An infinite buckled honeycomb sheet of PbSn, with a cell of 8.6 bohr and model ions

The sheet has two axes of 8.6 bohr at 120°, and each cell holds Pb at (1/3, 2/3, 0.8) and Sn at (2/3, 1/3, −0.8), given as two fractions of those axes and a height z in bohr. The atoms are clamped model ions, with Z = 4, r_c = 1.15 for Pb, and Z = 4, r_c = 1.1 for Sn. They repel as point charges, and attract an electron by −Z[erf(2r/r_c + 2) + erf(2r/r_c − 2)]/2r. Electrons, N = 8 per cell, move in all of three-dimensional space with kinetic energy p²/2 and repulsion 1/r (atomic units). Bound the ground-state energy per cell, e, in the limit of large periodic supercells. Then do the same for a second geometry (checkerboard sheet), with N = 8. That sheet has two perpendicular axes of 7.6 bohr, and each cell holds Pb at (0, 0, 0) and Sn at (1/2, 1/2, 0), given as two fractions of those axes and a height z in bohr.

Bounds are rounded outwards (lower ones down, upper ones up). Gaps, percentages and bounds on energy differences come from the printed numbers.

From below. Replace the repulsion by erf(r/s)/r with s = 2.1, which is smaller and has a positive Fourier transform. Its energy then lies above its tangent at any reference charge (Onsager). Neutralize each ion by Gaussian clouds ∝ exp(−r²/w²), with the charges Pb 4 (w = 2.3); Sn 4 (w = 2.2). The electrons become independent, and a cloud of charge q adds q erf(r/√(w² + s²))/r to its ion's potential, which makes it short-ranged:

r | 0.6 | 1 | 3 | 4 | 6
Pb | 0.84 | −0.023 | −0.23 | −0.069 | −0.0043
Sn | 0.80 | −0.16 | −0.22 | −0.063 | −0.0035

The constants per cell are −N/(s√π) = −2.149 for the electrons' self-energy, −4.736 for the clouds', and 0.505 from the leftover repulsions Σqq′ erfc(d/√(w² + w′² + s²))/d between sites at distance d. They come from these pairs, at unrounded d:

pair | d | number per cell | energy
Pb–Sn | 5.217 | 3 | 0.488
Pb–Pb | 8.600 | 3 | 0.009
Sn–Sn | 8.600 | 3 | 0.007
others | – | – | 0.0009

Neumann walls can only lower the levels, so cut space at a centred slab of thickness 14. Outside it the potential exceeds −0.0034, so nothing there lies below the Fermi level, −0.0964. Each screened ion's potential is negative from the walls on, so adding its mirror images lowers the potential inside and makes it periodic. Those bands are certified with 1322 cosine and plane waves, where a Schur complement for the others costs 0.0017, and on 100 k-points, where concavity in k costs 0.0095. With both allowances they sum to at least −2.008, and the occupied ones, with all but the farthest waves' part of that complement, are:

band | near k = 0 | sampled range | electrons | energy
1 | −0.437 | −0.437 to −0.369 | 2 | −0.801
2 | −0.190 | −0.337 to −0.190 | 2 | −0.577
3 | −0.141 | −0.215 to −0.141 | 2 | −0.362
4 | −0.141 | −0.154 to −0.096 | 1.98 | −0.256
5 | −0.097 | −0.097 to −0.037 | 0.02 | −0.002
The energies total −1.998. Concavity, the farthest waves and rounding take off another 0.010.

From above. Take Bloch orbitals that vanish on the walls (1225 waves, periodic parts frozen around each of 25 k-points). Confining the electric field to the slab can only raise its energy (Thomson), which bounds the electrostatics by an Ewald sum over mirror images, whose cores only repel. The freezing damps exchange at separation r by no more than a factor 1 − (r/20)², and what lies beyond is negative and dropped.

trial state | kinetic | ions and Hartree ≤ | exchange ≤ | e ≤ | time
unpolarized | 2.138 | −7.127 | −1.699 | −6.68 | 7 s

The lower bound depends on the clouds as follows, each with its own s. The sums list the three constants in the order above, and gaps are relative to the trial state's exchange energy.

clouds | s | constants + bands | e ≥ | gap to −6.68, over 1.699 | time
points (w = 0) | 2.9 | −1.556 − 6.226 + 0.101 − 1.481 | −9.17 | 147% | 6 s
Pb 4 (w = 2.3); Sn 4 (w = 2.2) | 2.1 | −2.149 − 4.736 + 0.505 − 2.008 | −8.39 | 101% | 4 s

At fixed clouds, s trades two losses, measured here in the best trial state: the dropped repulsion erfc(r/s)/r, mirror images included, and the energy of the density's fluctuations about its mean.

s | dropped repulsion | fluctuations | constants + bands | e ≥
0.95 | 0.148 | 3.18 | −4.751 − 5.439 + 0.245 − 0.410 | −10.36
1.5 | 0.377 | 1.58 | −3.009 − 5.134 + 0.338 − 0.921 | −8.73
2.1 | 0.749 | 0.890 | −2.149 − 4.736 + 0.505 − 2.008 | −8.39
2.6 | 1.15 | 0.602 | −1.736 − 4.394 + 0.706 − 3.120 | −8.55
3.2 | 1.72 | 0.406 | −1.410 − 4.001 + 1.027 − 4.619 | −9.01

The walls can also be moved in. The spreads are the electrons' uncertified rms z.

slab | potential outside ≥ | e ≥ (Neumann) | spread | e ≤ (Dirichlet) | spread
9 | −0.12 | −8.48 | 1.79 | −6.56 | 1.62
12 | −0.016 | −8.40 | 1.76 | −6.67 | 1.76
14 | −0.0034 | −8.39 | 1.74 | −6.68 | 1.80

So −8.39 ≤ e ≤ −6.68, a gap of 0.214 per electron. Per cell it is 101% of the trial exchange energy and 26% of the upper bound's size. Narrowing the slab to 9 costs 0.09 below and 0.12 above. At s = 2.1 the two losses make up 43.8% and 52.0% of the gap, and the band sum's allowances 0.7%, which leaves 3.5% for the rest.

The second sheet. With s = 2 and the clouds Pb 4 (w = 2.3); Sn 4 (w = 2.2), the pair terms include 0.514 from 4 Pb–Sn at 5.374, 0.021 from 2 Pb–Pb at 7.600 and 0.015 from 2 Sn–Sn at 7.600. In a slab of 12, the floor outside is −0.0066 and the bands fill to −0.0848:

band | parity | near k = 0 | sampled range | electrons | energy
1 | even in z | −0.438 | −0.438 to −0.317 | 2 | −0.772
2 | even in z | −0.160 | −0.336 to −0.160 | 2 | −0.555
3 | even in z | −0.139 | −0.241 to −0.078 | 1.84 | −0.305
4 | even in z | −0.093 | −0.225 to −0.008 | 0.88 | −0.122
5 | odd in z | −0.150 | −0.150 to −0.033 | 1.28 | −0.151
The energies total −1.905. Concavity, the farthest waves and rounding take off another 0.015.

trial state | kinetic | ions and Hartree ≤ | exchange ≤ | e ≤ | time
unpolarized | 2.177 | −7.128 | −1.682 | −6.63 | 5 s

clouds | s | constants + bands | e ≥ | gap to −6.63, over 1.682 | time
points (w = 0) | 2.8 | −1.612 − 6.448 + 0.080 − 1.262 | −9.25 | 156% | 1 s
Pb 4 (w = 2.3); Sn 4 (w = 2.2) | 2 | −2.257 − 4.805 + 0.550 − 1.920 | −8.44 | 108% | 1 s

s | dropped repulsion | fluctuations | constants + bands | e ≥
0.9 | 0.136 | 3.45 | −5.015 − 5.462 + 0.267 − 0.409 | −10.62
1.4 | 0.343 | 1.79 | −3.224 − 5.195 + 0.360 − 0.843 | −8.91
2 | 0.728 | 0.991 | −2.257 − 4.805 + 0.550 − 1.920 | −8.44
2.5 | 1.16 | 0.668 | −1.805 − 4.462 + 0.788 − 3.100 | −8.58
3 | 1.68 | 0.480 | −1.505 − 4.129 + 1.102 − 4.456 | −8.99

slab | potential outside ≥ | e ≥ (Neumann) | spread | e ≤ (Dirichlet) | spread
7 | −0.24 | −8.88 | some at the floor | −6.33 | 1.28
10 | −0.031 | −8.45 | 1.60 | −6.59 | 1.56
12 | −0.0066 | −8.44 | 1.58 | −6.63 | 1.62

So −8.44 ≤ e ≤ −6.63, a gap of 0.226 per electron. Per formula unit, the second energy minus the first lies between −1.76 and 1.76, though the upper bounds alone differ by 0.05.